Raising a lower bound a few operators at a time: 6 electrons in 5 orbitals of the molecule CCN=N with its C2–N3–N4–H10 dihedral at 85°

The molecule C₂H₆N₂ (SMILES CCN=N, with its heavy atoms numbered from the left), turned about its N3–N4 bond so that the dihedral C2–N3–N4–H10 is 85° (from 0°). Bond lengths in Å: N3–N4 1.21; N4–H10 1.05. We keep 6 electrons in 5 localized RHF/6-31G* orbitals, and freeze the other 26. Filled in the mean field: 1 = σ(N4–H10), 2 = sp(N3), 3 = π(N3–N4). Empty: 4 = π*(N3–N4), 5 = σ*(N4–H10).

Let a_p and b_p remove an up and a down electron from orbital p, and E_pq = a_p†a_q + b_p†b_q. Then H = Σ h_pq E_pq + ½ Σ (pq|rs) (E_pq E_rs − δ_qr E_ps) is defined by these rounded integrals, with h_pq = h_qp and (pq|rs) = (qp|rs) = (rs|pq). Any others are set to zero. That can drop small repulsion integrals, apart from their mean field, which we add to h. With that and the rounding, this H is only a model of the active space. Energies are in millihartree.
h11 = −2997, h22 = −2762, h33 = −2804, h44 = −2560, h55 = −1985, h12 = 119, h13 = −42, h14 = 27, h15 = −330, h23 = −39, h24 = 9, h25 = −27, h34 = −25, h35 = −56, h45 = −61
(11|11) = 751, (11|22) = 283, (11|33) = 447, (11|44) = 445, (11|55) = 663, (22|22) = 765, (22|33) = 457, (22|44) = 523, (22|55) = 279, (33|33) = 533, (33|44) = 545, (33|55) = 415, (44|44) = 591, (44|55) = 415, (55|55) = 652
(13|13) = 31, (14|14) = 29, (15|15) = 167, (23|23) = 25, (24|24) = 44, (25|25) = 11, (34|34) = 171, (35|35) = 19, (45|45) = 17
(11|12) = −5, (11|13) = 10, (11|14) = −23, (11|15) = 71, (11|25) = −32, (11|34) = −127, (11|35) = −19, (11|45) = −12, (22|12) = −8, (22|15) = 42, (22|24) = −4, (22|25) = 58, (22|34) = 147, (22|35) = 24, (33|12) = −16, (33|13) = −10, (33|14) = 4, (33|15) = 92, (33|25) = 8, (33|34) = −11, (33|35) = 21, (33|45) = −11, (44|12) = −15, (44|13) = −9, (44|15) = 101, (44|25) = 18, (44|34) = 20, (44|35) = 24, (44|45) = −12, (55|13) = 20, (55|14) = −25, (55|15) = 15, (55|25) = −32, (55|34) = −107, (55|35) = −16, (55|45) = −13
(12|15) = −15, (13|14) = −28, (13|15) = −26, (13|34) = 12, (13|35) = 9, (13|45) = −13, (14|15) = 11, (14|24) = −5, (14|34) = −8, (14|35) = −10, (14|45) = 15, (15|25) = 6, (15|34) = −51, (15|35) = 18, (15|45) = −15, (23|24) = 31, (23|34) = 5, (23|45) = 4, (24|34) = 7, (25|34) = 27, (34|45) = 13, (35|45) = −14

E₀ is the lowest energy of this finite-basis H for 6 electrons with total spin 0. ⟨H⟩ is linear in the moments γ_pq = ⟨E_pq⟩ and Γ(pq|rs) = ⟨E_pq E_rs⟩ − δ_qr γ_ps, the spin-free one- and two-electron reduced density matrices (RDMs). As H is real, we can take the state to be real, with γ_pq = γ_qp and Γ(pq|rs) = Γ(rs|pq) = Γ(qp|sr). Minimizing ⟨H⟩ over all values of the moments that meet a chosen set of necessary conditions is a semidefinite program, and gives a lower bound (the variational 2-RDM method, or bootstrap).

Our operators are the excitations E_pq, the triplet excitations M_pq = √6 b_p†a_q, the singlet pairs S_pq = b_q a_p + b_p a_q, the triplet pairs T_pq = √6 a_q a_p, the hole pairs S† and T†, and c_p = √2 a_p and c†. The square roots only clear fractions. Averaging a state over all directions of its spin leaves γ and Γ unchanged, so we always do so, for trial states too. Then γ and Γ determine the averages of our operators' products. Normal ordering gives
⟨E_pq†E_rs⟩ = δ_pr γ_qs + Γ(qp|rs)
⟨M_pq†M_rs⟩ = 3δ_pr γ_qs − Γ(qp|rs) − 2Γ(qs|rp)
⟨S_pq†S_rs⟩ = Γ(pr|qs) + Γ(ps|qr)
⟨T_pq†T_rs⟩ = Γ(pr|qs) − Γ(ps|qr)
For holes, add 2δ_pq w_rs + 2δ_rs w_pq − δ_ps w_rq − δ_rq w_ps to each Γ(pq|rs), where w = δ − γ.

The N-representability conditions that we impose are:
- Sum rules, two for the number of electrons and one for the total spin: Σ γ_pp = 6, Σ_r Γ(pq|rr) = 5γ_pq and Σ_r Γ(pr|rq) = −γ_pq.
- Box bounds: 0 ≤ γ_pp ≤ 2, 0 ≤ Γ(pp|qq) ≤ 4, and any other γ is within ±1 and Γ within ±2.
- ⟨A†A⟩ ≥ 0 for each single operator A above.
- The square O†O has ⟨O†O⟩ ≥ 0 for every real combination O of the operators in a chosen basis, so that their moment matrix ⟨A†B⟩ is positive semidefinite. It has a block for each type of operator, and the constant 1 counts as type E. Complete blocks give the P (S, T), Q (S†, T†) and G (E, M) conditions.

This H is small enough to diagonalize, so we do that first. To make a trial state, we take the main kets of the exact lowest state, and optimize and round their amplitudes. This trial state, which we don't normalize, gives an upper bound. In its kets, pq creates the singlet pair a_p†b_q† + a_q†b_p†, and pp creates a_p†b_p†.
ψ = 200|11 22 33⟩ − 43|11 22 44⟩ − 19|22 33 55⟩ − 8|11 33 44⟩ − 5|11 22 45⟩ − 5|13 22 44⟩ + 4|22 44 55⟩ − 3|11 25 34⟩ − 3|13 22 45⟩ − 3|14 22 33⟩ + 3|15 22 34⟩ − 3|22 33 44⟩ − 3|22 33 45⟩ + 2|11 22 34⟩ − 2|11 22 55⟩ + 2|12 33 55⟩ − |11 25 33⟩ − |11 33 55⟩ + |13 22 55⟩ + |14 22 55⟩ − |15 22 33⟩ − |22 35 44⟩
Its energy is U ≈ −10502.494, and its correlation energy, counted from its first ket, is 61. The orbitals hold 1.98, 2.00, 1.90, 0.10 and 0.02 electrons. By the gap we mean U minus the lower bound, and by a gain or loss a rise or fall of the lower bound. We also solve with complete blocks beforehand, and use that bound and E₀ to judge our progress and decide when to stop.

We start with these operators in the basis:
Complete blocks: S, T
The bound is then −11611.

At each step we look for single operators or small groups that would rule out the current minimizer, and shortlist them, mainly by cheap estimates that use ψ. We try each candidate by solving again, and keep the one that raises the bound most per operator. Those that we show or work through are picked afterwards: the winner, and a sample that favours large gains and violations. Choices are made before rounding, and ties or very near ties are broken arbitrarily. Gains, losses and computed bounds follow from the rounded gaps, so a very small gain or loss shows as zero. Moments, matrix entries, weights and other diagnostics are each rounded from unrounded values, so they can disagree in the last digits, or show as zero when small. Numbers are computed in floating point unless they are called proved. Proved bounds are rounded outwards, and the windows between them come from the printed numbers, as do percentages. By the minimizer we mean the optimal moments, taken near their analytic centre if they aren't unique.

The dual solution is a certificate: it writes ⟨H⟩ as the bound plus nonnegative terms, such as weighted squares. A term's slack is its value in ψ, so the slacks add up to the gap and show where the bound, or ψ, falls short. In a tight certificate, an operator's square can therefore have a large weight only if the operator nearly annihilates ψ. A certificate's split into squares isn't unique, so squares that we quote in different places can come from different splits. If a square averages to −v at the minimizer, forcing it up to zero should raise the bound by about kv²/2, where k is its stiffness. A new operator often gains more than that, since it allows other squares too. One extra solve gives the stiffness of every square: 1/k = gᵀ(∇²Φ)⁻¹g, where g is the gradient of that average with respect to the independent moments, and Φ = −μ Σ log det is the interior-point solver's barrier, summed over the blocks and scalar inequalities, at the central path's point with μ = gap/200.

Step 1. The gap is 1109. We try 22 candidates, and show 8.
Slack in each block or other part of the certificate, leaving out any that rounds to zero: box bounds 54, single operators 8, S 504, T 543.
Terms with most slack, taking at most one from each block: the square of T24 + 0.79 T23 − 0.2 T35 + 0.17 T13 + … with weight 95 has 390; the square of S14 − 0.93 S13 + 0.23 S15 + 0.2 S45 + … with weight 119 has 201.
(a) The minimizer has Γ(11|34) = 2 (0.03 in ψ; coefficient −254 in ⟨H⟩, counting every term with this moment), Γ(22|34) = −1.45 (0.03 in ψ; coefficient 294 in ⟨H⟩), γ11 = 1.82, γ22 = 1.57, γ44 = 0.80, Γ(11|11) = 1.65, Γ(11|22) = 2.96, Γ(22|22) = 1.14 and Γ(34|43) = −0.40. For O = E34 − 0.7 E11 + 0.7 E22,
⟨O†O⟩ = [γ44 + Γ(34|43)] + 0.49[γ11 + Γ(11|11)] + 0.49[γ22 + Γ(22|22)] − 1.4Γ(11|34) + 1.4Γ(22|34) − 0.98Γ(11|22) = 0.40 + 1.70 + 1.33 − 2.80 − 2.03 − 2.90 = −4.30, against 0.12 in ψ.
Adding E11, E22 and E34 would give the enlarged matrix the lowest eigenvalue −2.2, whose eigenvector's square has stiffness 650, which suggests a gain of 1573, except that a gain can't exceed the gap. They gain 479.
(b) The minimizer has Γ(22|34) = −1.45 (0.03 in ψ; coefficient 294 in ⟨H⟩) and γ44 = 0.80 (0.10 in ψ). For A = T23† and B = T24†,
⟨A†A⟩ = 6 − 3γ22 − 3γ33 + Γ(22|33) − Γ(23|32) = 0
⟨A†B⟩ = −3γ34 + Γ(22|34) − Γ(23|42) = −2.58, ⟨B†B⟩ = 6 − 3γ22 − 3γ44 + Γ(22|44) − Γ(24|42) = 0.10
So O = A + B has ⟨O†O⟩ = −5.1, against less than 0.01 in ψ.
Adding T23† and T24† would give eigenvalue −2.5 and stiffness 340, so we expect 1063. They gain 343.
(c) The minimizer has Γ(11|23) = 2 (0.00 in ψ; coefficient 0 in ⟨H⟩) and Γ(13|13) = 0.99 (0.01 in ψ; coefficient 31 in ⟨H⟩). For A = M13, B = M31 and C = M21,
⟨A†A⟩ = 3γ33 − 2Γ(11|33) − Γ(13|31) = 0.35
⟨A†B⟩ = −3Γ(13|13) = −2.98, ⟨B†B⟩ = 3γ11 − 2Γ(11|33) − Γ(13|31) = 1.04
⟨A†C⟩ = −3Γ(12|13) = −2.44, ⟨B†C⟩ = −2Γ(11|23) − Γ(12|31) = −2.78, ⟨C†C⟩ = 3γ11 − 2Γ(11|22) − Γ(12|21) = 0.95
So O = A + B + 0.9C has ⟨O†O⟩ = −13, against 0.3 in ψ.
Adding M13, M21 and M31 would give eigenvalue −4.7 and stiffness 3.4, so we expect 38. They gain 26.
Gains from other candidates: E12, E31 and E32 → 29; M12, M21 and M33 → 13; M13 and M14 → 125; S23† and S24† → 130; T12†, T23† and T24† → 364.
We keep T23† and T24†. Since T24† puts an electron into the nearly full sp(N3), it nearly annihilates ψ, and its square averages to only 0.0021 there. The new certificate has T24† in the square of T24† + 0.89 T23†, with weight 114, and its cross terms with T24† supply 202 of the coefficient 294 of Γ(22|34) in ⟨H⟩.

Step 2. The gap is 766. We try 22 candidates, and show 8.
Slack by part: box bounds 49, single operators 9, S 589, T 119.
Terms with most slack: the square of S24 + 0.89 S23 + 0.62 S13 − 0.53 S14 + … with weight 48 has 167; the square of T45 − 0.95 T25 − 0.41 T12 − 0.36 T23 + … with weight 25 has 55.
(a) The minimizer has γ12 = −0.85 (0.00 in ψ; coefficient 238 in ⟨H⟩) and γ44 = 0.69 (0.10 in ψ). For A = T14† and B = T24†,
⟨A†A⟩ = 6 − 3γ11 − 3γ44 + Γ(11|44) − Γ(14|41) = 0
⟨A†B⟩ = −3γ12 + Γ(12|44) − Γ(14|42) = 1.80, ⟨B†B⟩ = 6 − 3γ22 − 3γ44 + Γ(22|44) − Γ(24|42) = 0.25
So O = A − 0.9B has ⟨O†O⟩ = −3.0, against 0.05 in ψ.
Adding T14† would give eigenvalue −1.7 and stiffness 32, so we expect 46. It gains 43.
(b) The minimizer has γ44 = 0.69 (0.10 in ψ) and Γ(22|33) = 2.61 (3.80 in ψ). For A = T23†, B = T24† and C = T45†,
⟨A†A⟩ = 6 − 3γ22 − 3γ33 + Γ(22|33) − Γ(23|32) = 0.32
⟨A†B⟩ = −3γ34 + Γ(22|34) − Γ(23|42) = −0.28, ⟨B†B⟩ = 6 − 3γ22 − 3γ44 + Γ(22|44) − Γ(24|42) = 0.25
⟨A†C⟩ = Γ(24|35) − Γ(25|34) = 1.51, ⟨B†C⟩ = 3γ25 + Γ(24|45) − Γ(25|44) = 0.67, ⟨C†C⟩ = 6 − 3γ44 − 3γ55 + Γ(44|55) − Γ(45|54) = 3.67
So O = A + 0.7B − 0.5C has ⟨O†O⟩ = −1.0, against 1.3 in ψ.
Adding T45† would give eigenvalue −0.59 and stiffness 180, so we expect 31. It gains 38.
(c) The minimizer has Γ(11|34) = 0.81 (0.03 in ψ; coefficient −254 in ⟨H⟩) and γ44 = 0.69 (0.10 in ψ). For A = S13† and B = S14†,
⟨A†A⟩ = 2 − γ11 − γ33 + Γ(11|33) + Γ(13|31) = 0
⟨A†B⟩ = −γ34 + Γ(11|34) + Γ(13|41) = 0.90, ⟨B†B⟩ = 2 − γ11 − γ44 + Γ(11|44) + Γ(14|41) = 0.17
So O = A − 0.9B has ⟨O†O⟩ = −1.5, against 0.02 in ψ.
Adding S13† and S14† would give eigenvalue −0.82 and stiffness 400, so we expect 134. They gain 99.
Gains from other candidates: E13, E21 and E23 → 57; T12† → 21; T15† → 9; T34† → 39; c1† and c2† → 54.
We keep S13† and S14†. Since S14† puts an electron into the nearly full σ(N4–H10), it nearly annihilates ψ, and its square averages to only 0.019 there. The new certificate has S14† in the square of S14† − 0.97 S13†, with weight 96, and its cross terms with S14† supply −188 of the coefficient −254 of Γ(11|34) in ⟨H⟩.

Step 3. The gap is 667. We try 28 candidates, and show 12.
(a) The minimizer has γ12 = −0.84 (0.00 in ψ; coefficient 238 in ⟨H⟩) and γ44 = 0.66 (0.10 in ψ). For A = T14† and B = T24†,
⟨A†A⟩ = 6 − 3γ11 − 3γ44 + Γ(11|44) − Γ(14|41) = 0.00
⟨A†B⟩ = −3γ12 + Γ(12|44) − Γ(14|42) = 1.88, ⟨B†B⟩ = 6 − 3γ22 − 3γ44 + Γ(22|44) − Γ(24|42) = 0.17
So O = A − B has ⟨O†O⟩ = −3.6, against 0.05 in ψ.
Adding T14† would give eigenvalue −1.8 and stiffness 41, so we expect 66. It gains 63.
(b) The minimizer has Γ(15|32) = 0.52 (0.00 in ψ; coefficient 0 in ⟨H⟩) and Γ(11|33) = 3.19 (3.77 in ψ). For A = S13†, B = S14† and C = S25†,
⟨A†A⟩ = 2 − γ11 − γ33 + Γ(11|33) + Γ(13|31) = 0.31
⟨A†B⟩ = −γ34 + Γ(11|34) + Γ(13|41) = 0.30, ⟨B†B⟩ = 2 − γ11 − γ44 + Γ(11|44) + Γ(14|41) = 0.30
⟨A†C⟩ = Γ(12|35) + Γ(15|32) = 0.72, ⟨B†C⟩ = Γ(12|45) + Γ(15|42) = −0.28, ⟨C†C⟩ = 2 − γ22 − γ55 + Γ(22|55) + Γ(25|52) = 0.87
So O = A − 0.7B − 0.7C has ⟨O†O⟩ = −0.82, against 0.016 in ψ.
Adding S25† would give eigenvalue −0.42 and stiffness 99, so we expect 9. It gains 9.
(c) The minimizer has Γ(11|35) = 0.38 (0.00 in ψ; coefficient −38 in ⟨H⟩) and γ55 = 0.48 (0.02 in ψ). For A = S15†, B = S13† and C = S14†,
⟨A†A⟩ = 2 − γ11 − γ55 + Γ(11|55) + Γ(15|51) = 0
⟨A†B⟩ = −γ35 + Γ(11|35) + Γ(13|51) = 0.38, ⟨B†B⟩ = 2 − γ11 − γ33 + Γ(11|33) + Γ(13|31) = 0.31
⟨A†C⟩ = −γ45 + Γ(11|45) + Γ(14|51) = −0.29, ⟨B†C⟩ = −γ34 + Γ(11|34) + Γ(13|41) = 0.30, ⟨C†C⟩ = 2 − γ11 − γ44 + Γ(11|44) + Γ(14|41) = 0.30
So O = A − 0.7B + 0.7C has ⟨O†O⟩ = −0.93, against 0.011 in ψ.
Adding S15† would give eigenvalue −0.48 and stiffness 230, so we expect 26. It gains 19.
Gains from other candidates: E15, E34 and E43 → 76; M21 and M31 → 39; S11† → 13; S12† → 7; S33† → 12; S35† → 10; S45† → 12; T12† → 24; T13† → 45.
We keep T14†, which puts a triplet pair into σ(N4–H10) and π*(N3–N4).

Step 4. The gap is 604. We try 26 candidates, and show 11.
(a) The minimizer has Γ(11|23) = 2 (0.00 in ψ; coefficient 0 in ⟨H⟩), γ11 = 1.59, Γ(11|22) = 2.49, Γ(11|33) = 2.52, Γ(12|21) = −1.15, Γ(12|31) = −0.80 and Γ(13|31) = −0.90. For O = M21 + M31,
⟨O†O⟩ = [3γ11 − 2Γ(11|22) − Γ(12|21)] + [3γ11 − 2Γ(11|33) − Γ(13|31)] − 2[2Γ(11|23) + Γ(12|31)] = 0.94 + 0.63 − 6.40 = −4.83, against 0.29 in ψ.
Adding M21 and M31 would give eigenvalue −2.4 and stiffness 14, so we expect 40. They gain 26.
(b) The minimizer has Γ(22|22) = 0.88 (1.99 in ψ), Γ(12|32) = −0.52 (0.00 in ψ; coefficient 0 in ⟨H⟩), γ22 = 1.44 and γ33 = 1.55. For O = S22† + 0.8 S13†,
⟨O†O⟩ = [4 − 4γ22 + 2Γ(22|22)] + 0.64[2 − γ11 − γ33 + Γ(11|33) + Γ(13|31)] + 3.2Γ(12|32) = 0.00 + 0.31 − 1.66 = −1.35, against less than 0.01 in ψ.
Adding S22† would give eigenvalue −0.84 and stiffness 14, so we expect 5. It gains 3. The new minimizer satisfies this square mainly by moving Γ(12|32) from −0.52 to −0.01.
(c) The minimizer has γ44 = 0.87 (0.10 in ψ) and γ12 = −0.64 (0.00 in ψ; coefficient 238 in ⟨H⟩). For A = T35†, B = T14† and C = T24†,
⟨A†A⟩ = 6 − 3γ33 − 3γ55 + Γ(33|55) − Γ(35|53) = 1.18
⟨A†B⟩ = Γ(13|45) − Γ(15|43) = −1.74, ⟨B†B⟩ = 6 − 3γ11 − 3γ44 + Γ(11|44) − Γ(14|41) = 0.68
⟨A†C⟩ = Γ(23|45) − Γ(25|43) = 1.25, ⟨B†C⟩ = −3γ12 + Γ(12|44) − Γ(14|42) = 0.42, ⟨C†C⟩ = 6 − 3γ22 − 3γ44 + Γ(22|44) − Γ(24|42) = 0.26
So O = A + 0.9B − 0.9C has ⟨O†O⟩ = −4.1, against 0.44 in ψ.
Adding T35† would give eigenvalue −1.6 and stiffness 110, so we expect 141. It gains 58.
Gains from other candidates: E15 and E34 → 35; E15, E34 and E43 → 68; S12† → 3; S15† → 23; S25† → 2; T12† → 30; T13† → 2; T25† → 5.
We keep T35†, which puts a triplet pair into π(N3–N4) and σ*(N4–H10).

Step 5. The gap is 546. We try 25 candidates, and show 9.
Slack by part: box bounds 43, single operators 7, S 336, S† 2, T 152, T† 6.
Terms with most slack: the square of S24 + 0.74 S23 + 0.2 S45 − 0.12 S35 + … with weight 88 has 104; the square of T45 − 0.97 T25 − 0.56 T12 − 0.45 T23 + … with weight 19 has 77.
(a) The minimizer has Γ(11|23) = 2 (0.00 in ψ; coefficient 0 in ⟨H⟩), γ11 = 1.79, Γ(11|22) = 2.82, Γ(11|33) = 3.44, Γ(12|21) = −1.34, Γ(12|31) = −1.07 and Γ(13|31) = −1.62. For O = M31 + 0.9 M21,
⟨O†O⟩ = [3γ11 − 2Γ(11|33) − Γ(13|31)] + 0.81[3γ11 − 2Γ(11|22) − Γ(12|21)] − 1.8[2Γ(11|23) + Γ(12|31)] = 0.11 + 0.87 − 5.27 = −4.29, against 0.29 in ψ.
Adding M21 and M31 would give eigenvalue −2.4 and stiffness 14, so we expect 40. They gain 26.
(b) The minimizer has Γ(13|32) = 0.86 (0.00 in ψ; coefficient 0 in ⟨H⟩) and Γ(22|33) = 2.82 (3.80 in ψ). For A = S13† and B = S23†,
⟨A†A⟩ = 2 − γ11 − γ33 + Γ(11|33) + Γ(13|31) = 0.24
⟨A†B⟩ = −γ12 + Γ(12|33) + Γ(13|32) = 1.28, ⟨B†B⟩ = 2 − γ22 − γ33 + Γ(22|33) + Γ(23|32) = 0.17
So O = A − B has ⟨O†O⟩ = −2.2, against 0.01 in ψ.
Adding S23† would give eigenvalue −1.2 and stiffness 11, so we expect 8. It gains 5.
(c) The minimizer has γ13 = 0.54 (0.01 in ψ; coefficient −84 in ⟨H⟩) and γ44 = 0.57 (0.10 in ψ). For A = T14† and B = T34†,
⟨A†A⟩ = 6 − 3γ11 − 3γ44 + Γ(11|44) − Γ(14|41) = 0.13
⟨A†B⟩ = −3γ13 + Γ(13|44) − Γ(14|43) = −1.51, ⟨B†B⟩ = 6 − 3γ33 − 3γ44 + Γ(33|44) − Γ(34|43) = 0
So O = A + B has ⟨O†O⟩ = −2.9, against 0.06 in ψ.
Adding T34† would give eigenvalue −2.1 and stiffness 25, so we expect 55. It gains 47.
Gains from other candidates: E11, E23 and E32 → 23; M11 and M13 → 11; S11† → 25; S33† → 6; S34† → 0; T15† → 20.
We keep T34†, which puts a triplet pair into π(N3–N4) and π*(N3–N4). The new certificate has T34† in the square of T34† + 0.36 T24† + 0.26 T35† + 0.1 T14† + …, with weight 45, and its cross terms with T34† supply −28 of the coefficient −84 of γ13 in ⟨H⟩.

Step 6. The gap is 499. We try 26 candidates, and show 12.
(a) The minimizer has γ55 = 0.42 (0.02 in ψ) and Γ(13|35) = 0.65 (0.01 in ψ; coefficient 18 in ⟨H⟩). For A = T35† and B = T13†,
⟨A†A⟩ = 6 − 3γ33 − 3γ55 + Γ(33|55) − Γ(35|53) = 0.01
⟨A†B⟩ = 3γ15 + Γ(13|35) − Γ(15|33) = 1.44, ⟨B†B⟩ = 6 − 3γ11 − 3γ33 + Γ(11|33) − Γ(13|31) = 0.55
So O = A − 0.8B has ⟨O†O⟩ = −1.9, against 0.27 in ψ.
Adding T13† would give eigenvalue −1.6 and stiffness 49, so we expect 63. It gains 40.
(b) The minimizer has Γ(11|34) = 0.43 (0.03 in ψ; coefficient −254 in ⟨H⟩) and Γ(11|33) = 3.31 (3.77 in ψ). For A = S13†, B = S14† and C = S25†,
⟨A†A⟩ = 2 − γ11 − γ33 + Γ(11|33) + Γ(13|31) = 0.29
⟨A†B⟩ = −γ34 + Γ(11|34) + Γ(13|41) = 0.289, ⟨B†B⟩ = 2 − γ11 − γ44 + Γ(11|44) + Γ(14|41) = 0.29
⟨A†C⟩ = Γ(12|35) + Γ(15|32) = 0.22, ⟨B†C⟩ = Γ(12|45) + Γ(15|42) = −0.07, ⟨C†C⟩ = 2 − γ22 − γ55 + Γ(22|55) + Γ(25|52) = 0.64
So O = A − 0.9B − 0.4C has ⟨O†O⟩ = −0.12, against 0.019 in ψ.
Adding S25† would give eigenvalue −0.063 and stiffness 110, so we expect less than 1. It gains 0.
Gains from other candidates: E15, E22 and E43 → 32; E34 and E51 → 16; M21 and M31 → 9; S15† → 23; S22† → 0; S23† → 6; S34† → 3; S45† → 6; T12† → 5; T45† → 15.
We keep T13†, which puts a triplet pair into σ(N4–H10) and π(N3–N4).

Step 7. The gap is 459. We try 24 candidates, and show 9.
The off-diagonal moments that lower the minimizer's energy most, relative to ψ, are Γ(22|34) = −0.66 (0.03 in ψ; coefficient 294 in ⟨H⟩), Γ(15|34) = 1.27 (0.09 in ψ; coefficient −102 in ⟨H⟩), γ15 = 0.16 (−0.01 in ψ; coefficient −660 in ⟨H⟩) and γ12 = −0.43 (0.00 in ψ; coefficient 238 in ⟨H⟩).
add | lowest eigenvector of the enlarged matrix | eigenvalue −v | eigenvector's square in ψ | k | kv²/2 | gain
E15, E22, E43 | 0.8 E15 − 0.6 E43 − 0.3 E22 | −1.0 | 0.94 | 100 | 50 | 25
E15, E43 | 0.8 E15 − 0.6 E43 | −0.62 | 0.58 | 160 | 31 | 17
M22, M25 | 0.9 M25 − 0.5 M22 | −0.94 | 0.001 | 38 | 17 | 10
S15† | 0.7 S15† − 0.6 S13† + 0.4 S14† | −0.55 | 0.005 | 240 | 36 | 20
S25† | 0.7 S14† − 0.6 S13† + 0.4 S25† | −0.12 | 0.011 | 91 | 1 | 1
S45† | 0.7 S13† − 0.6 S14† − 0.4 S45† | −0.31 | 0.30 | 210 | 10 | 9
T12† | 0.7 T12† − 0.6 T34† − 0.4 T35† − 0.1 T14† + … | −1.3 | 0.05 | 2.2 | 2 | 1
T15† | 0.7 T15† + 0.4 T24† + 0.3 T34† − 0.3 T13† + … | −0.85 | 0.037 | 21 | 8 | 12
T45† | 0.6 T13† + 0.5 T45† − 0.4 T23† − 0.3 T14† + … | −1.1 | 1.2 | 100 | 61 | 37
We keep T45†, which puts a triplet pair into π*(N3–N4) and σ*(N4–H10).

Step 8. The gap is 422. We try 23 candidates, and show 8.
(a) The minimizer has γ35 = −0.22 (0.00 in ψ; coefficient −112 in ⟨H⟩) and Γ(11|35) = 0.46 (0.00 in ψ; coefficient −38 in ⟨H⟩). For A = T15† and B = T13†,
⟨A†A⟩ = 6 − 3γ11 − 3γ55 + Γ(11|55) − Γ(15|51) = 0
⟨A†B⟩ = −3γ35 + Γ(11|35) − Γ(13|51) = 1.19, ⟨B†B⟩ = 6 − 3γ11 − 3γ33 + Γ(11|33) − Γ(13|31) = 0.37
So O = A − 0.9B has ⟨O†O⟩ = −1.8, against 0.01 in ψ.
Adding T15† would give eigenvalue −1.3 and stiffness 28, so we expect 24. It gains 20.
(b) The minimizer has Γ(11|35) = 0.46 (0.00 in ψ; coefficient −38 in ⟨H⟩) and γ35 = −0.22 (0.00 in ψ; coefficient −112 in ⟨H⟩). For A = S15† and B = S13†,
⟨A†A⟩ = 2 − γ11 − γ55 + Γ(11|55) + Γ(15|51) = 0
⟨A†B⟩ = −γ35 + Γ(11|35) + Γ(13|51) = 0.60, ⟨B†B⟩ = 2 − γ11 − γ33 + Γ(11|33) + Γ(13|31) = 0.19
So O = A − 0.9B has ⟨O†O⟩ = −0.93, against 0.009 in ψ.
Adding S15† would give eigenvalue −0.56 and stiffness 270, so we expect 42. It gains 30.
(c) The minimizer has γ44 = 0.58 (0.10 in ψ) and Γ(34|43) = −0.41 (0.00 in ψ; coefficient 171 in ⟨H⟩). For A = S34†, B = S13† and C = S14†,
⟨A†A⟩ = 2 − γ33 − γ44 + Γ(33|44) + Γ(34|43) = 0
⟨A†B⟩ = −γ14 + Γ(13|34) + Γ(14|33) = −0.14, ⟨B†B⟩ = 2 − γ11 − γ33 + Γ(11|33) + Γ(13|31) = 0.19
⟨A†C⟩ = −γ13 + Γ(13|44) + Γ(14|43) = 0.05, ⟨B†C⟩ = −γ34 + Γ(11|34) + Γ(13|41) = 0.19, ⟨C†C⟩ = 2 − γ11 − γ44 + Γ(11|44) + Γ(14|41) = 0.19
So O = A + 0.8B − 0.6C has ⟨O†O⟩ = −0.28, against 0.015 in ψ.
Adding S34† would give eigenvalue −0.14 and stiffness 79, so we expect 1. It gains 1.
Gains from other candidates: E11, E23 and E32 → 6; M23 and M32 → 5; S11† → 25; S22† → 1; S23† → 5.
We keep S15†, which puts a singlet pair into σ(N4–H10) and σ*(N4–H10). The new certificate has S15† in the square of S15† − 0.3 S13† + 0.21 S14†, with weight 137, and its cross terms with S15† supply −56 of the coefficient −122 of γ45 in ⟨H⟩.

Step 9. The gap is 392. We try 24 candidates, and show 9.
Slack by part: single operators 7, S 302, S† 2, T 30, T† 51.
Terms with most slack: the square of S24 + 0.71 S23 + 0.2 S45 + 0.16 S34 + … with weight 82 has 90; the square of T13† − 0.57 T14† − 0.55 T35† + 0.41 T45† + … with weight 44 has 44.
add | eigenvector | −v | in ψ | k | kv²/2 | gain
E34, E43 | 0.9 E34 + 0.4 E43 | −0.20 | 0.090 | 280 | 6 | 6
M11, M13 | 0.7 M13 − 0.7 M11 | −2.7 | 0.03 | 2.9 | 11 | 8
M12, M32, M33 | 0.6 M32 + 0.5 M12 + 0.5 M33 | −3.4 | 0.11 | 3.2 | 18 | 11
M24, M32 | 0.8 M32 − 0.6 M24 | −0.93 | 0.18 | 31 | 13 | 11
M33, M34 | 0.7 M34 + 0.7 M33 | −1.5 | 0.13 | 15 | 17 | 14
S11† | 0.7 S11† + 0.6 S13† − 0.4 S14† + … | −2.3 | 0.02 | 9.4 | 25 | 30
S12† | 0.6 S13† + 0.6 S12† − 0.4 S15† − 0.1 S14† | −0.38 | 0.003 | 18 | 1 | 9
T12† | 0.7 T12† − 0.7 T34† + 0.1 T35† − 0.1 T14† + … | −1.6 | 0.03 | 4.4 | 6 | 5
T15† | 0.7 T15† − 0.5 T13† + 0.5 T35† − 0.1 T45† + … | −1.3 | 0.12 | 14 | 12 | 14
We keep S11†, which puts a singlet pair into σ(N4–H10). The new certificate has S11† in the square of S11† + 0.14 S15† − 0.09 S14† + 0.04 S13†, with weight 129, and its cross terms with S11† supply 48 of the coefficient 54 of γ14 in ⟨H⟩.

Step 10. The gap is 362. We try 22 candidates, and show 4.
Gains from some candidates: S23† → 7; S34† → 5; S55† → 16; T15† → 13.
A larger group can help where its members can't. So when progress is slow, we may also add many of a block's operators at once, and repeatedly drop those that the certificate needs least. Of the groups along the way that are small enough for one step (never over 14) and keep over 15% of the gain that the pruning starts with, we take the one that gains most per operator. Blocks that are hardly violated or lack fewer than four operators are left out. A dash means that the operators added gain too little to be worth pruning, or that pruning left no such group.
block | lowest eigenvalue if complete | missing operators | gain from all | group left by pruning | its gain | per operator
E | −2.5 | 26 | 344 | 1, E11, E14, E15, E23, E24, E25, E32, E33, E34, E43, E44, E51, E55 | 252 | 18
M | −5.7 | 25 | 246 | M11, M12, M21, M23, M24, M25, M32, M33, M34, M35, M43, M44, M45, M55 | 152 | 11
S† | −2.6 | 11 | 290 | S23†, S24† | 69 | 35
c† | −0.048 | 5 | 0 | – | – | –
We keep S23† and S24†.

Step 11. The gap is 293.1. We try 22 candidates, and show 14.
Slack by part: single operators 11, S 189, S† 6, T 40, T† 47.
Terms with most slack: the square of S44 + 0.78 S33 + 0.53 S55 + 0.37 S11 + … with weight 39 has 71; the square of T13† − 0.63 T14† − 0.59 T35† + 0.46 T45† + … with weight 33 has 42; the square of T24 − 0.85 T45 + 0.44 T14 − 0.36 T34 + … with weight 26 has 22.
(a) The minimizer has Γ(33|44) = 0.94 (0.01 in ψ), Γ(34|34) = −0.91 (−0.41 in ψ; coefficient 171 in ⟨H⟩), γ33 = 1.77, γ44 = 0.69 and Γ(34|43) = −0.49. For O = M34 − 0.6 M43,
⟨O†O⟩ = [3γ44 − 2Γ(33|44) − Γ(34|43)] + 0.36[3γ33 − 2Γ(33|44) − Γ(34|43)] + 3.6Γ(34|34) = 0.68 + 1.41 − 3.28 = −1.19, against 0.85 in ψ.
Adding M34 and M43 would give eigenvalue −0.89 and stiffness 54, so we expect 21. They gain 19.6.
(b) The minimizer has Γ(12|31) = −0.74 (0.00 in ψ; coefficient 0 in ⟨H⟩) and Γ(11|22) = 2.77 (3.94 in ψ). For A = S13† and B = S12†,
⟨A†A⟩ = 2 − γ11 − γ33 + Γ(11|33) + Γ(13|31) = 0.06
⟨A†B⟩ = −γ23 + Γ(11|23) + Γ(12|31) = −0.87, ⟨B†B⟩ = 2 − γ11 − γ22 + Γ(11|22) + Γ(12|21) = 0.24
So O = A + 0.9B has ⟨O†O⟩ = −1.3, against 0.01 in ψ.
Adding S12† would give eigenvalue −1.0 and stiffness 24, so we expect 12. It gains 25.8.
(c) The minimizer has Γ(13|23) = −1.02 (0.00 in ψ; coefficient 0 in ⟨H⟩). For A = S33† and B = S12†,
⟨A†A⟩ = 4 − 4γ33 + 2Γ(33|33) = 0
⟨A†B⟩ = 2Γ(13|23) = −2.03, ⟨B†B⟩ = 2 − γ11 − γ22 + Γ(11|22) + Γ(12|21) = 0.24
So O = A + 0.9B has ⟨O†O⟩ = −3.5, against 0.18 in ψ.
Adding S12† and S33† would give eigenvalue −2.2 and stiffness 12, so we expect 29. They gain 42.8, and separately they gain 25.8 and 14.0.
Gains from other candidates: M11, M13 and M32 → 13.2; M12 and M21 → 2.8; M13 and M32 → 9.8; S22† → 10.9; S25† → 11.7; S33† → 14.0; S34† → 22.8; S45† → 7.4; S55† → 14.4; T15† → 15.3; T25† → 9.0.
We keep S12†, which puts a singlet pair into σ(N4–H10) and sp(N3).

Step 12. The gap is 267.3. We try 22 candidates, and show 8.
(a) The minimizer has Γ(34|43) = −0.56 (0.00 in ψ; coefficient 171 in ⟨H⟩), Γ(34|34) = −0.92 (−0.41 in ψ; coefficient 171 in ⟨H⟩), γ33 = 1.77 and γ44 = 0.76. For O = E34 + 0.6 E43,
⟨O†O⟩ = [γ44 + Γ(34|43)] + 0.36[γ33 + Γ(34|43)] + 1.2Γ(34|34) = 0.20 + 0.44 − 1.10 = −0.46, against 0.29 in ψ.
Adding E34 and E43 would give eigenvalue −0.34 and stiffness 370, so we expect 21. They gain 20.5.
(b) The minimizer has Γ(13|23) = −0.75 (0.00 in ψ; coefficient 0 in ⟨H⟩), Γ(11|22) = 2.68 (3.94 in ψ), γ11 = 1.85, γ22 = 1.42, Γ(12|21) = −1.11 and Γ(33|33) = 1.55. For O = S33† + 0.9 S12†,
⟨O†O⟩ = [4 − 4γ33 + 2Γ(33|33)] + 0.81[2 − γ11 − γ22 + Γ(11|22) + Γ(12|21)] + 3.6Γ(13|23) = 0.02 + 0.24 − 2.70 = −2.44, against 0.18 in ψ.
Adding S33† would give eigenvalue −2.0 and stiffness 8.4, so we expect 17. It gains 17.0.
(c) The minimizer has Γ(13|14) = 0.43 (0.00 in ψ; coefficient −56 in ⟨H⟩), Γ(11|11) = 1.70 and Γ(33|44) = 1.09. For O = S11† − S34†,
⟨O†O⟩ = [4 − 4γ11 + 2Γ(11|11)] + [2 − γ33 − γ44 + Γ(33|44) + Γ(34|43)] − 4Γ(13|14) = 0.00 + 0.00 − 1.72 = −1.72, against 0.05 in ψ.
Adding S34† would give eigenvalue −1.2 and stiffness 53, so we expect 38. It gains 31.3.
Gains from other candidates: M23, M31 and M33 → 7.5; M32 and M44 → 9.2; M34 and M43 → 20.0; S22† → 13.1; S25† → 7.1.
We keep S34†, which puts a singlet pair into π(N3–N4) and π*(N3–N4). The new certificate has S34† in the square of S34† − 0.2 S15† + 0.11 S24† − 0.05 S11† + …, with weight 127, and its cross terms with S34† supply −26 of the coefficient −56 of Γ(13|14) in ⟨H⟩.

In tables, O combines the new operators, and perhaps some already in the basis, so that its square has a negative average at the minimizer.

Steps 13 to 25, showing only what we keep:
step | gap | add | O | ⟨O†O⟩ | in ψ | gain
13 | 236.0 | S33† | S11† + S33† | −4.4 | 0.26 | 34.9
14 | 201.1 | S22† | S11† − S22† | −2.0 | 0.04 | 34.7
15 | 166.4 | S44† | S33† + 0.4 S44† | −0.78 | 0.14 | 34.9
16 | 131.5 | S55† | S11† + 0.3 S55† | −0.31 | 0.17 | 25.8
17 | 105.7 | S35† | S23† − 0.9 S35† | −0.70 | 0.073 | 17.5
18 | 88.2 | T15† | T15† − 0.9 T13† | −1.5 | 0.01 | 11.7
19 | 76.5 | S45† | S13† − 0.6 S23† − 0.3 S45† | −0.18 | 0.12 | 10.3
20 | 66.2 | E15, E34, E43, E51 | E15 − E34 − 0.5 E43 + 0.4 E51 | −1.0 | 0.26 | 25.3
21 | 40.9 | S25† | S11† − 0.9 S25† + 0.2 S55† | −0.25 | 0.047 | 6.4
22 | 34.5 | E25 | E25 + 0.9 E34 + 0.5 E43 | −0.22 | 0.15 | 5.8
23 | 28.71 | E11, E22 | E15 + 0.7 E11 − 0.7 E22 + 0.2 E51 | −0.22 | 0.050 | 13.19
24 | 15.52 | T25† | T15† − 0.9 T25† | −0.094 | 0.016 | 3.10
25 | 12.42 | E55 | E34 − 0.4 E55 + 0.2 E43 − 0.06 E51 | −0.015 | 0.013 | 2.50

With 32 operators added, the bound is −10512.41 and the gap is 9.92. We stop here to keep the program small.

To judge what completing one block would gain, we can add up kv²/2 over the negative eigenvectors that it would have at the last minimizer:
block | lowest eigenvalue | Σ kv²/2 | gain
E | −0.046 | 0.46 | 5.06
M | −0.090 | 0.93 | 3.38
T† | −0.052 | 0.02 | 0.54
Completing every block, which gives all of P, Q and G, would leave a gap of 2.730. Adding the T1 and T2 conditions as well, ⟨O†O + OO†⟩ ≥ 0 for every cubic O, would leave 0.430.

Call an orbital full if it holds over 1.5 electrons in ψ, empty if under 0.5, and otherwise half-full. This is what the bound loses when a whole class of operators is taken out of the basis, leaving aside the constant and any linear operators:
block | takes electrons from | puts them into | operators | loss
E | full | full | 2 | 15.41
E | empty | full | 3 | 48.0
E | full | empty | 2 | 47.0
E | empty | empty | 1 | 2.50
S | full, full | – | 6 | 7.89
S | empty, full | – | 6 | 29.1
S | empty, empty | – | 3 | 53.0
S† | – | full, full | 6 | 196.1
S† | – | empty, full | 6 | 101.1
S† | – | empty, empty | 3 | 18.70
T | full, full | – | 3 | 0.03
T | empty, full | – | 6 | 1.49
T | empty, empty | – | 1 | 1.26
T† | – | full, full | 2 | 13.72
T† | – | empty, full | 6 | 20.5
T† | – | empty, empty | 1 | 1.51

The sum-of-squares certificate for the conditions that we chose, rounded to rational numbers and verified in exact arithmetic, proves E₀ ≥ −10512.42. These are some of its main squares:
weight | operator | slack
302 | E15 + 0.13 E11 − 0.12 E22 − 0.12 E34 + … | 0.7
214 | E34 + 0.3 E25 − 0.24 E55 + 0.24 E43 + … | 1.2
116 | S11† − 0.23 S15† − 0.12 S34† + 0.12 S55† + … | 0.5
108 | S22† + 0.16 S23† + 0.14 S34† + 0.07 S44† + … | 0.3
108 | S55 − 0.36 S15 − 0.16 S35 − 0.12 S45 + … | 0.8
49 | S44 + 0.21 S33 + 0.19 S34 − 0.07 S13 + … | 0.4
To see why E34 and E43 go together, note that E34|11 22 44⟩ = E43|11 22 33⟩. These kets have amplitudes −43 and 200 in ψ, so they cancel in E34 + 0.21 E43. Its square averages to 0.0087 in ψ, against 0.10 for E34 alone.
Note that S11†|22 33 55⟩ = S55†|11 22 33⟩. These kets have amplitudes −19 and 200 in ψ, so they cancel in S11† + 0.095 S55†. Its square averages to 0.0028 in ψ, against 0.038 for S11† alone.
Note that S22†|11 33 44⟩ = S44†|11 22 33⟩. These kets have amplitudes −8 and 200 in ψ, so they cancel in S22† + 0.04 S44†. Its square averages to 0.00015 in ψ, against 0.0061 for S22† alone.

With the trial state, we have proved −10512.42 ≤ E₀ ≤ −10502.49, a window of 9.93, or 16% of ψ's correlation energy. Our earlier diagonalization gave E₀ ≈ −10502.91, so the lower bound is off by 9.51 and the upper by 0.42.